25 particles with the Coulomb repulsion 1/r in a periodic 3D cell

25 identical classical particles lie in a periodic cell of volume 25, which is the primitive cell of an fcc lattice. They and their images interact by v(r) = 1/r, in a uniform neutralizing background. Enclose e₀, the least value of the energy per particle e.

Bounds are rounded outwards (lower ones down, upper ones up). Gaps come from the printed bounds.

The edges are 3.282, 3.282, 3.282, and the wave exp(2πik·x) with indices (n₁ n₂ n₃) has k² = q/21.544, where q = 3n₁² + 3n₂² + 3n₃² − 2n₁n₂ − 2n₁n₃ − 2n₂n₃. Take Ewald's split v = s + w with s = erfc(√π r)/r, and let a hat denote the Fourier transform. Then e = b + ½ Σ s(r) + ½ Σ m ŵ(k). The first sum is over a particle's partners and images, averaged over particles, and the second over k ≠ 0, with m = |Σ exp(2πik·x)|²/625. The constant is b = [−ŝ(0) − w(0)]/2 = −1.5. Both sums are nonnegative, and a particle's own images give 3.51×10⁻¹⁶, so e₀ ≥ −1.5000.

A Bravais lattice fits if its reciprocal basis has integer indices with determinant ±25. The best found are:
basis | q | first three r (partners) | ½ Σ s | ½ Σ m ŵ | e, at most
(1 3 2) (1 0 3) (3 2 0) | 20, 24, 27 | 1 (2), 1.042 (2), 1.122 (2) | 0.03189 | 0.03682 | −1.4312
(1 2 3) (2 −1 1) (2 4 1) | 20, 20, 35 | 0.928 (2), 1.137 (8), 1.468 (4) | 0.0373 | 0.0429 | −1.4198
(2 −1 0) (1 0 3) (3 3 2) | 19, 24, 24 | 0.974 (4), 1.098 (2), 1.28 (2) | 0.0381 | 0.0430 | −1.4189
(3 2 2) (1 0 3) (0 3 2) | 19, 24, 27 | 0.919 (2), 1.025 (2), 1.167 (2) | 0.03929 | 0.04264 | −1.4180
The best of 304 numerical descents is lower by 0.0066. A particle's nearest partners average 0.080 at 0.93, 0.16 at 1.00, 6.56 at 1.02–1.13, 0.64 at 1.14–1.15, 1.92 at 1.18–1.19 and 0.8 at 1.21–1.22, and its verified energy gives e₀ ≤ −1.4378.

Following Delsarte and Yudin, move a function g(x) = Σ g_k cos(2πk·x)/25 from the first sum to the second. Both stay nonnegative if g lies below s summed over images and g_k ≥ −ŵ(k), and the bound rises by [g₀ − g(0)]/2. Linear programs find g, and Taylor bounds on boxes prove the inequality. Gaps are relative to the 0.0622 between b and the upper bound. Unused waves have g_k = 0, so their ½ Σ m ŵ is dropped, which is listed for the best trial on the same scale. The relaxed (dual) optimum can give an unused wave an impossible m ≤ −0.002, and the first with k² < 5.5 is named.
q up to | waves | lower bound | gap | dropped | violated | seconds
4 | 14 | −1.4948 | 92% | 53% | m(2 1 1) = −0.25 | 0.1
12 | 58 | −1.4800 | 68% | 51% | m(2 2 0) = −0.61 | 0.4
24 | 136 | −1.4753 | 60% | 27% | m(4 3 1) = −0.18 | 0.5
52 | 410 | −1.4459 | 13% | under 0.1% | m(5 4 3) = −0.048 | 1.1
76 | 724 | −1.4456 | 13% | under 0.1% | m(6 4 2) = −0.017 | 2.8
104 | 1138 | −1.4456 | 13% | under 0.1% | m(7 5 3) = −0.033 | 4.0
So −1.4456 ≤ e₀ ≤ −1.4378.

Some waves of the best certificate, with m averaged over those related by symmetry (uncertified; 0 means zero within the solvers' tolerance):
indices | number | q | k | ŵ | ŵ + g_k | m, relaxed | m, trial
(1 1 1) | 8 | 3 | 0.373 | 1.48 | 1.50 | 0 | 2×10⁻⁵
(1 1 0) | 6 | 4 | 0.431 | 0.957 | 0.969 | 0 | 9×10⁻⁶
(2 1 1) | 12 | 8 | 0.609 | 0.267 | 0.259 | 0 | 0.0001
(2 2 1) | 24 | 11 | 0.715 | 0.125 | 0.110 | 0 | 5×10⁻⁵
(2 2 2) | 8 | 12 | 0.746 | 0.0993 | 0.0834 | 0 | 0.0027
(2 2 0) | 6 | 16 | 0.862 | 0.0416 | 0.0263 | 0 | 0.00032
(3 2 2) | 24 | 19 | 0.939 | 0.0226 | 0.00958 | 0 | 0.0029
(3 2 1) | 24 | 20 | 0.963 | 0.0186 | 0.00674 | 0 | 0.0087
(3 3 2) | 24 | 24 | 1.055 | 0.00863 | 0 | 0.060 | 0.11
(3 3 1) | 24 | 27 | 1.119 | 0.00495 | 0 | 0.20 | 0.13
(3 3 3) | 8 | 27 | 1.119 | 0.00495 | 0 | 0.36 | 0.33
(4 2 2) | 12 | 32 | 1.219 | 0.00202 | 0 | 0.19 | 0.081
(4 3 2) | 48 | 35 | 1.275 | 0.00119 | 0 | 0.017 | 0.018
(3 3 0) | 6 | 36 | 1.293 | 0.00100 | 0 | 0.091 | 0.11
(4 3 3) | 24 | 36 | 1.293 | 0.00100 | 0 | 0.060 | 0.029
Over all waves, and from unrounded values, the trial's ½ Σ (ŵ + g_k) m is 48% of the gap, with 12% from (2 2 2), and its pairs' s − g is the rest.

The infinite bcc crystal has e = −1.4442. That lies within the enclosure, so no frustration is proved.